Local energies for the transverse-field Ising model on a square with a triangular roof

The bonds ⟨ij⟩ are 1–2, 1–4, 1–5, 2–3, 2–5, 3–4. With Pauli matrices, H = Σ J ZᵢZⱼ − Σ h Xᵢ. Enclose the lowest eigenvalue E₀ for
  (a) J = 2; h = 1
  (b) J = −2 on 1–2, −1 on 1–5, 2–5 and 2 elsewhere; h = 1 on sites 1, 2 and 3 elsewhere

Bounds are rounded outwards (lower ones down, upper ones up). Percentages come from the rounded numbers as printed.

(a) No off-diagonal element is positive, so by Perron–Frobenius some ground state is nonnegative and has every symmetry. Up to the site permutation (1 2)(3 4), and flipping all spins, the amplitudes (with their weights) are ψ₁ on ↑↑↑↑↑ (2), ψ₂ on ↓↑↑↑↑ (4), ψ₃ on ↑↑↓↑↑ (4), ψ₄ on ↑↑↑↑↓ (2), ψ₅ on ↓↓↑↑↑ (2), ψ₆ on ↓↑↓↑↑ (4), ψ₇ on ↓↑↑↓↑ (4), ψ₈ on ↓↑↑↑↓ (4), ψ₉ on ↑↑↓↓↑ (2), ψ₁₀ on ↑↑↓↑↓ (4). The weight w counts the configurations that share an amplitude. H is symmetric for the squared norm Σ wψ², and ⟨H⟩ = Σ wψ(Hψ)/Σ wψ². On the amplitudes, H acts as
  (Hψ)₁ = 12ψ₁ − 2ψ₂ − 2ψ₃ − ψ₄
  (Hψ)₂ = −ψ₁ − ψ₅ − ψ₆ − ψ₇ − ψ₈
  (Hψ)₃ = −ψ₁ + 4ψ₃ − ψ₆ − ψ₇ − ψ₉ − ψ₁₀
  (Hψ)₄ = −ψ₁ + 4ψ₄ − 2ψ₈ − 2ψ₁₀
  (Hψ)₅ = −2ψ₂ − 4ψ₅ − ψ₉ − 2ψ₁₀
  (Hψ)₆ = −ψ₂ − ψ₃ − 9ψ₆ − ψ₈ − ψ₁₀
  (Hψ)₇ = −ψ₂ − ψ₃ − ψ₇ − ψ₈ − ψ₁₀
  (Hψ)₈ = −ψ₂ − ψ₄ − ψ₆ − ψ₇ − ψ₉
  (Hψ)₉ = −2ψ₃ − ψ₅ − 2ψ₈ + 4ψ₉
  (Hψ)₁₀ = −ψ₃ − ψ₄ − ψ₅ − ψ₆ − ψ₇ − 4ψ₁₀
The row sums are 7, −5, −1, −1, −9, −13, −5, −5, −1, −9, so E₀ ≥ −13 (Gershgorin).

For any positive ψ, the lowest level is a weighted average of the entry-by-entry ratios Hψ/ψ, as the overlap of ψ with that nonnegative ground state shows. So the least ratio is a lower bound (Barta), while ⟨H⟩ is an upper bound. ψ = (1, 1, 1, 1, 2, 5, 1, 1, 1, 2) gives Hψ = (7, −10, −6, −3, −15, −50, −6, −9, −2, −18), with ratios 7, −10, −6, −3, −7.5, −10, −6, −9, −2, −9. The least gives E₀ ≥ −10, and ⟨H⟩ = (14 − 40 − 24 − 6 − 60 − 1000 − 24 − 36 − 4 − 144)/(2 + 4 + 4 + 2 + 8 + 100 + 4 + 4 + 2 + 16) = −662/73 ≤ −9.0684.

ψ = (1, 3, 2, 2, 3, 18, 2, 3, 1, 5) gives Hψ = (0, −27, −19, −9, −29, −175, −15, −26, −9, −47), with ratios of about 0, −9, −9.5, −4.5, −9.67, −9.72, −7.5, −8.67, −9, −9.4. The least gives E₀ ≥ −175/18 ≥ −9.7223, and ⟨H⟩ = (−324 − 152 − 36 − 174 − 12600 − 120 − 312 − 18 − 940)/(2 + 36 + 16 + 8 + 18 + 1296 + 16 + 36 + 2 + 100) = −2446/255 ≤ −9.5921.

Hence −9.7223 ≤ E₀ ≤ −9.5921, a gap of 8.2% of the trial energy's depth below the best unsymmetrized configuration (at −8). Numerically (uncertified) E₀ ≈ −9.6275, so the lower bound has 73% of the slack.

(b) Now
  (Hψ)₁ = 2ψ₁ − 2ψ₂ − 6ψ₃ − 3ψ₄
  (Hψ)₂ = −ψ₁ + 4ψ₂ − ψ₅ − 3ψ₆ − 3ψ₇ − 3ψ₈
  (Hψ)₃ = −3ψ₁ − 6ψ₃ − ψ₆ − ψ₇ − 3ψ₉ − 3ψ₁₀
  (Hψ)₄ = −3ψ₁ + 6ψ₄ − 2ψ₈ − 6ψ₁₀
  (Hψ)₅ = −2ψ₂ − 2ψ₅ − 3ψ₉ − 6ψ₁₀
  (Hψ)₆ = −3ψ₂ − ψ₃ − 7ψ₆ − 3ψ₈ − ψ₁₀
  (Hψ)₇ = −3ψ₂ − ψ₃ + ψ₇ − 3ψ₈ − ψ₁₀
  (Hψ)₈ = −3ψ₂ − ψ₄ − 3ψ₆ − 3ψ₇ + 4ψ₈ − ψ₉
  (Hψ)₉ = −6ψ₃ − 3ψ₅ − 2ψ₈ − 6ψ₉
  (Hψ)₁₀ = −3ψ₃ − 3ψ₄ − 3ψ₅ − ψ₆ − ψ₇ − 2ψ₁₀
The row sums are −9, −7, −17, −5, −13, −15, −7, −7, −17, −13, so E₀ ≥ −17.

ψ = (3, 2, 5, 2, 3, 3, 2, 2, 5, 3) gives Hψ = (−34, −19, −68, −19, −43, −41, −18, −20, −73, −41), with ratios of about −11.33, −9.5, −13.6, −9.5, −14.33, −13.67, −9, −10, −14.6, −13.67. The least gives E₀ ≥ −73/5 = −14.6, and ⟨H⟩ = (−204 − 152 − 1360 − 76 − 258 − 492 − 144 − 160 − 730 − 492)/(18 + 16 + 100 + 8 + 18 + 36 + 16 + 16 + 50 + 36) = −2034/157 ≤ −12.9554.

ψ = (7, 4, 14, 4, 9, 7, 4, 4, 16, 8) gives Hψ = (−90, −45, −188, −53, −122, −95, −42, −49, −215, −108), with ratios of about −12.86, −11.25, −13.43, −13.25, −13.56, −13.57, −10.5, −12.25, −13.44, −13.5. The least gives E₀ ≥ −95/7 ≥ −13.5715, and ⟨H⟩ = (−1260 − 720 − 10528 − 424 − 2196 − 2660 − 672 − 784 − 6880 − 3456)/(98 + 64 + 784 + 32 + 162 + 196 + 64 + 64 + 512 + 256) = −2465/186 ≤ −13.2526.

Hence −13.5715 ≤ E₀ ≤ −13.2526, a gap of 4.4% of the trial energy's depth below the best unsymmetrized configuration (at −6). Numerically E₀ ≈ −13.2922, so the lower bound has 88% of the slack.